A sum of squares for the XY model in a field on a star with three arms

Each site has a spin ½ with Pauli matrices X, Y, Z, and a string is a product of these. Enclose the lowest eigenvalue E₀ of
  (a) H = −4X₁X₂ − 4X₁X₃ − 4X₁X₄ − 2Y₁Y₂ − 2Y₁Y₃ − 2Y₁Y₄ − 5X₁ − 2X₂ − 2X₃ − 2X₄
  (b) H = X₁X₂ − X₁X₃ − X₁X₄ + Y₁Y₂ + Y₁Y₃ + Y₁Y₄ − 2X₁ − 2X₂ − 2X₃ − 2X₄

Bounds are rounded outwards (lower ones down, upper ones up). Unless stated otherwise, percentages come from the rounded numbers as printed.

(a) Giving each term its own lowest eigenvalue, E₀ ≥ −29. The aim is to write the energy as a constant plus squares A†A, whose means cannot be negative. H is unchanged by the site permutations (2 3 4) and (2 3). Average the ground state over the group that these generate, and write ≃ between operators that then have equal means. Then H ≃ −12X₁X₂ − 6Y₁Y₂ − 5X₁ − 6X₂. In A†A, two strings with real coefficients leave a cross term only if they commute, and a relative factor i reverses that. Take
  A₁ = 4 − 4X₃ − Y₃Y₄
    A₁² = 33 − 32X₃ − 8Y₃Y₄ ≃ 33 − 32X₂ − 8Y₂Y₃
  A₂ = 12Y₁ − 2Y₂ − 2Y₄ + 3iZ₁ + 8iZ₁X₃
    A₂†A₂ = 225 − 48Y₁Y₂ − 48Y₁Y₄ − 72X₁ − 192X₁X₃ + 8Y₂Y₄ + 48X₃ ≃ 225 − 96Y₁Y₂ − 72X₁ − 192X₁X₂ + 8Y₂Y₃ + 48X₂
Let W = A₁² + A₂†A₂, and compare it with the energy term by term:
operator | coefficient in W | in 16H
X₁X₂ | −192 | −192
Y₁Y₂ | −96 | −96
X₁ | −72 | −80
X₂ | −32 + 48 = 16 | −96
Y₂Y₃ | −8 + 8 = 0 | 0
1 | 33 + 225 = 258 | 0
So 16H ≃ W − 258 − 8X₁ − 112X₂. As ⟨W⟩ ≥ 0 and no string's mean exceeds 1 in size, E₀ ≥ (−258 − 8 − 112)/16 = −189/8 = −23.625.

For an upper bound, take these blocks side by side (unnormalized, with Z = 1 on ↑):
  5|↑↑↑⟩ + 6|↑↑↓⟩ + 6|↑↓↑⟩ + 7|↑↓↓⟩ + 7|↓↑↑⟩ + 6|↓↑↓⟩ + 6|↓↓↑⟩ + 5|↓↓↓⟩ on sites 1, 2 and 4, with ⟨X₁⟩ = 71/73, ⟨Y₁⟩ = 0, ⟨X₂⟩ = ⟨X₄⟩ = ⟨X₁X₂⟩ = ⟨X₁X₄⟩ = 72/73, ⟨Y₁Y₂⟩ = ⟨Y₁Y₄⟩ = 12/73
  |↑⟩ + |↓⟩ on site 3, with ⟨X₃⟩ = 1, ⟨Y₃⟩ = 0
A term's mean is the product of its parts' means in the blocks. This gives ⟨H⟩ = −4·(72/73) − 4·(71/73) − 4·(72/73) − 2·(12/73) − 2·(12/73) − 5·(71/73) − 2·(72/73) − 2 − 2·(72/73) = −1697/73 ≤ −23.2465.

Hence −23.625 ≤ E₀ ≤ −23.2465, a gap of 1.6% of the trial energy's depth below the spectrum's mean (at 0). Numerically (uncertified) E₀ ≈ −23.4036, so the lower bound has 58% of the slack. Of the unrounded lower bound's slack in the ground state, in shares rounded to add up, the squares in turn hold 30%, 34%, and the leftover terms 36%.

(b) Term by term, E₀ ≥ −14. H is unchanged by the site permutation (3 4). Average the ground state over the group that this generates, and write ≃ between operators that then have equal means. Then H ≃ X₁X₂ − 2X₁X₃ + Y₁Y₂ + 2Y₁Y₃ − 2X₁ − 2X₂ − 4X₃. Take
  A₁ = 3 + 3X₁X₂ − 3X₁ − 3X₂ − iZ₁Y₂
    A₁†A₁ = 37 + 36X₁X₂ − 36X₁ − 36X₂ + 6Y₁Y₂ − 6Z₁Z₂
  A₂ = 6X₁X₃ − 8X₁ + X₂ − 3iZ₁Y₃
    A₂†A₂ = 110 − 96X₃ + 12X₁X₂X₃ − 16X₁X₂ + 48Y₁Y₃
  A₃ = 6Y₁ + 2Y₂ + iX₁Z₂ + 6iZ₁X₄
    A₃†A₃ = 77 + 24Y₁Y₂ + 12Z₁Z₂ − 72X₁X₄ − 4X₁X₂ ≃ 77 + 24Y₁Y₂ + 12Z₁Z₂ − 72X₁X₃ − 4X₁X₂
Let W = 4A₁†A₁ + 3A₂†A₂ + 2A₃†A₃:
operator | in W | in 72H
X₁X₂ | 4·36 + 3·(−16) + 2·(−4) = 88 | 72
X₁X₃ | 2·(−72) = −144 | −144
Y₁Y₂ | 4·6 + 2·24 = 72 | 72
Y₁Y₃ | 3·48 = 144 | 144
X₁ | 4·(−36) = −144 | −144
X₂ | 4·(−36) = −144 | −144
X₃ | 3·(−96) = −288 | −288
Z₁Z₂ | 4·(−6) + 2·12 = 0 | 0
X₁X₂X₃ | 3·12 = 36 | 0
1 | 4·37 + 3·110 + 2·77 = 632 | 0
So 72H ≃ W − 632 − 16X₁X₂ − 36X₁X₂X₃. Thus E₀ ≥ (−632 − 16 − 36)/72 = −19/2 = −9.5.

For an upper bound, start from the state with X₁ = X₂ = X₃ = X₄ = 1. With c = cos θ and s = sin θ, U = exp(iθG/2) has U†PU = cP + i·sPG if P anticommutes with G. Apply U in turn for
  G = Y₁Z₄, c₁ = 24/25, s₁ = 7/25
  G = Y₁Z₃, c₂ = 24/25, s₂ = 7/25
Only products of the fixed strings have nonzero means in the starting state, so ⟨X₁X₂⟩ = ⟨X₁⟩ = c₁c₂ = 576/625, ⟨X₁X₃⟩ = ⟨X₄⟩ = c₁ = 24/25, ⟨X₁X₄⟩ = ⟨X₃⟩ = c₂ = 24/25, ⟨Y₁Y₂⟩ = 0, ⟨Y₁Y₃⟩ = −s₂ = −7/25, ⟨Y₁Y₄⟩ = −s₁ = −7/25, ⟨X₂⟩ = 1. This gives ⟨H⟩ = 576/625 − 24/25 − 24/25 − 7/25 − 7/25 − 2·(576/625) − 2 − 2·(24/25) − 2·(24/25) = −9.2416.

Hence −9.5 ≤ E₀ ≤ −9.2416, a gap of 2.8% of the trial energy's depth below the spectrum's mean (at 0). Numerically E₀ ≈ −9.3363, so the lower bound has 63% of the slack. The squares hold 1%, 43%, 37%, and the leftover terms 19%.